A one-dimensional cluster A₂B₂ with contact forces

The real line holds two bosons A of mass 1 and two bosons B of mass 4. H = Σpᵢ²/2mᵢ + Σgᵢⱼδ(xᵢ − xⱼ) over six pairs (ħ = 1), where g(AA) = −1, g(AB) = −2 and g(BB) = −4. Is A₂B₂ stable, and where is the bottom E of its spectrum?

Decimal bounds, including those on the margin of stability, are rounded outwards (lower ones down, upper ones up). Percentages come from the printed bounds.

A pair of reduced mass μ has the cusp exp(−κ|x|), with κ = −μg: κ(AA) = 1 × 1/2 = 1/2, κ(AB) = 2 × 4/5 = 8/5 and κ(BB) = 4 × 2 = 8. So A₂ is bound at −½ × 1/2 × 1 = −1/4, AB is bound at −½ × 8/5 × 2 = −8/5 and B₂ is bound at −½ × 8 × 4 = −16.

Hall–Post: the internal kinetic energy is the sum of the pairs' relative ones with weights (mᵢ + mⱼ)/10, and each weight divides that pair's energy. That gives E ≥ −(1/4)/(1/5) − 4 × (8/5)/(1/2) − 16/(4/5) = −681/20 = −34.0500.

Barta: E is at least the least Hψ/ψ of any positive ψ. The product ψ of the six cusps cancels every δ, and decays in each gap at the rate a = Σκ of the pairs spanning it. With vᵢ = −∂ᵢ ln ψ/mᵢ, the four orderings up to reflection have
ordering | a | v | Hψ/ψ = −Σ½mv² | probability
AABB | 37/10, 32/5, 56/5 | −37/10, −27/10, −6/5, 14/5 | −1369/200 − 729/200 − 72/25 − 392/25 = −581/20 | 0.4056
ABAB | 37/10, 117/10, 56/5 | −37/10, −2, 1/2, 14/5 | −1369/200 − 8 − 1/8 − 392/25 = −613/20 | 0.2219
ABBA | 37/10, 117/10, 37/10 | −37/10, −2, 2, 37/10 | −1369/200 − 8 − 8 − 1369/200 = −2969/100 | 0.3358
BAAB | 56/5, 117/10, 56/5 | −14/5, −1/2, 1/2, 14/5 | −392/25 − 1/8 − 1/8 − 392/25 = −3161/100 | 0.0367
The least value, in BAAB, proves E ≥ −3161/100 = −31.6100. The probabilities go as 1/Πa, halved for ABBA and BAAB with no separate mirror image, and averaging with their unrounded values gives E ≤ −29.7137.

The v need not be a gradient. Squaring ∂ᵢ + mᵢvᵢ proves E ≥ −max Σ½mv² whenever the separation speeds of two neighbours, before and after their exchange, add up to at least −2g: 2 for AA, 4 for AB and 8 for BB. The optimum rounds to this, with v reversed and negated in mirror images.
ordering | v | Σ½mv²
AABB | −3.78, −2.78, −1.18, 2.82 | 29.698
ABAB | −3.73, −1.94, 0.46, 2.76 | 29.82465
ABBA | −3.7, −2, 2, 3.7 | 29.69
BAAB | −2.71, −0.5, 0.5, 2.71 | 29.6264
In AABB, for instance, AA has 2 × 1 = 2, AB has 1.6 + 2.4 = 4 with ABAB and BB has 2 × 4 = 8. Hence E ≥ −29.82465.

For an upper bound, let the rate in a gap depend freely on the two groups that it separates: a = 3.7 for A–AB₂, 11.2 for B–A₂B, 6.5 for A₂–B₂ and 11.7 for AB–AB.
ordering | probability | v | Σ½mv² | contacts Σga
AABB | 0.4019 | −3.7, −2.8, −1.175, 2.8 | 29.21 | −3.7 − 13 − 44.8 = −61.5
ABAB | 0.2233 | −3.7, −2, 0.5, 2.8 | 30.65 | −7.4 − 23.4 − 22.4 = −53.2
ABBA | 0.3379 | −3.7, −2, 2, 3.7 | 29.69 | −7.4 − 46.8 − 7.4 = −61.6
BAAB | 0.0369 | −2.8, −0.5, 0.5, 2.8 | 31.61 | −22.4 − 11.7 − 22.4 = −56.5
The unrounded entries give E ≤ −29.7154, and sums of 3, 8 and 24 such functions, with identical particles told apart and then symmetrized, give −29.7169, −29.7173 and −29.7183 (0.75 s).

Against E ≤ −29.7183, relative gaps are 15% for Hall–Post, 6.4% for Barta and 0.010% for the unrounded v, whose bound is −29.7213 (10 ms). Uncertified, the optimum's multipliers (and the trial state) give probability 0.397 (0.400) to AABB, 0.337 (0.337) to ABBA and 0.227 (0.225) to ABAB, the trial state's three likeliest orderings, while ⟨δ⟩ is 1.94 (1.94) for AA, 2.97 (2.98) for AB and 8.43 (8.42) for BB.

The same bound on the fragments gives thresholds of at least −21.9461 for A + AB₂, −65/4 for A₂ + B₂, at least −4.2300 for B + A₂B and −16/5 for AB + AB. So A₂B₂ is stable, by at least 7.7722, or about 26% of |E|.